Cutting a C₁₁H₁₁ anion with one hexagon into fragments: lower bounds in the Hubbard model

The neutral parent is C₁₁H₁₁, with the SMILES [CH2]C1=CC=CC(=C)C1=CC=C. Its 11 carbons, numbered in that order, have one π orbital each, and the 11 bonds are 1–2–…–7, 8–9–10–11, 2–8 and 6–8. The Hamiltonian is H = −t Σ hᵢⱼ + U Σ nᵢ↑nᵢ↓, where hᵢⱼ = Σσ (c†ᵢσ cⱼσ + h.c.) hops along a bond. Here t = 1 and U = 4, so energies are in units of t.

We bound E₀, the lowest energy of this finite lattice model with 12 π electrons, using interacting pieces of at most six atoms.

Bounds are rounded outwards (lower ones down, upper ones up). Gaps and percentages come from the printed numbers.

From above, the best determinant found, with Sᶻ = 1, gives −1.967 and a Lanczos vector of spin 0 over 213,444 determinants gives E₀ ≤ −3.378, with a hopping energy of −10.9. For a lower bound, put xᵢ = nᵢ − 1 and qᵢ = xᵢ²/2. Since Σxᵢ = 1, the on-site terms equal 4Σqᵢ + 2, and any multiple μ(Σxᵢ − 1) can be subtracted. If H is cut into pieces, E₀ is at least the sum of their lowest eigenvalues, each taken over all electron numbers N and spins S (Anderson's bound).

Start with the bonds. Each term is shared equally among those of the 11 pieces that contain it. Here μ = 1.8, which leaves a constant of 3.8. Like pieces share a row.

piece | how many | N, S | energy ≥
−h₁₂ + 4q₁ + (4/3)q₂ − 1.8x₁ − 0.6x₂ | 2 | 2, 0 | −1.160
−h₂₃ + (4/3)q₂ + 2q₃ − 0.6x₂ − 0.9x₃ | 3 | 2, 0 | −1.343
−h₂₈ + (4/3)(q₂ + q₈) − 0.6(x₂ + x₈) | 2 | 2, 0 | −1.442
−h₃₄ + 2(q₃ + q₄) − 0.9(x₃ + x₄) | 3 | 2, 0 | −1.237
−h₁₀,₁₁ + 2q₁₀ + 4q₁₁ − 0.9x₁₀ − 1.8x₁₁ | 1 | 2, 0 | −1.042

So E₀ ≥ 3.8 − 2×1.160 − 3×1.343 − 2×1.442 − 3×1.237 − 1.042 = −10.186. The pieces' ground states disagree: ⟨q₂⟩ is 0.135 in {1, 2} but 0.171 in {2, 8} (the symmetry-averaged trial state has 0.153). Moving a little of a term to the piece where it contributes the higher energy raises the sum.

The next table tunes the shares, then adds a free-electron piece that spans the whole graph (its minimum is −Σ|one-electron levels|), and then lets overlapping pieces trade terms Sᵢ·Sⱼ, xᵢxⱼ and longer hops that cancel in the sum. Each entry has its own tuned μ. A piece that lies inside a larger one is dropped. A linking piece is a bond that those rings miss, with its neighbours if that makes at most six.

pieces | how many | atoms in each | equal | tuned | free piece | trades | gap/hopping energy | seconds
bonds | 11 | 2 | −9.99 | −9.82 | −7.09 | −7.09 | 34% | 0.4
stars (an atom and its neighbours) | 8 | 3–4 | −5.21 | −4.48 | −4.48 | −4.44 | 9.7% | 0.6
connected triples | 14 | 3 | −6.10 | −5.60 | −5.36 | −5.22 | 17% | 1.2
hexagons with linking pieces | 5 | 4–6 | −4.95 | −4.10 | −4.10 | −3.99 | 5.6% | 5.4
connected sets of four | 20 | 4 | −6.17 | −4.24 | −4.24 | −4.18 | 7.4% | 3.9
bonds with all their neighbours | 8 | 4–6 | −5.11 | −4.05 | −4.05 | −3.95 | 5.2% | 7.1

For the bonds with all their neighbours, the three steps remove 61%, 0% and 6% of the equal shares' gap.

Here is a whole certificate on the bonds with all their neighbours, with the shares from the column “tuned” rounded. Here μ = 1.11, which leaves a constant of 3.11. One piece is left with no terms. Copies are images under the symmetry (1↔7, 2↔6, 3↔5). A piece's slack is its mean in the symmetry-averaged trial state less its bound.

piece | copies | N, S | energy ≥ | slack
−0.49h₁₂ − 0.47h₂₃ − 0.28h₂₈ − 0.17h₃₄ + 1.94q₁ + 1.75q₂ + 1.34q₃ + 0.27q₄ + 0.22q₈ − 0.52x₁ − 0.46x₂ − 0.37x₃ − 0.13x₄ − 0.05x₈ | 2 | 5, 1/2 | −0.887 | 0.078
−0.51h₁₂ − 0.37h₂₃ − 0.54h₂₈ − 0.18h₆₈ − 0.28h₈₉ + 2.06q₁ + 1.95q₂ + 0.58q₃ + 0.11q₆ + 1.46q₈ + 0.49q₉ − 0.59x₁ − 0.55x₂ − 0.18x₃ − 0.02x₆ − 0.35x₈ − 0.15x₉ | 2 | 7, 1/2 | −1.182 | 0.125
−0.16h₂₃ − 0.48h₃₄ − 0.35h₄₅ + 0.19q₂ + 1.44q₃ + 1.73q₄ + 0.64q₅ − 0.08x₂ − 0.35x₃ − 0.425x₄ − 0.21x₅ | 2 | 4, 0 | −0.701 | 0.079
−0.44h₈₉ − (h₉,₁₀ + h₁₀,₁₁) + 0.64q₈ + 3.02q₉ + 4(q₁₀ + q₁₁) − 0.31x₈ − 0.81x₉ − 1.11(x₁₀ + x₁₁) | 1 | 4, 0 | −1.622 | 0.111

So E₀ ≥ 3.11 − 2×0.887 − 2×1.182 − 2×0.701 − 1.622 = −4.052. The slacks of all copies add up to 0.675, which is this certificate's gap up to rounding, and 37% of that lies in the piece on {1, 2, 3, 6, 8, 9} and its image. The best entry in the table of all the cuts gives −3.95 ≤ E₀ ≤ −3.378.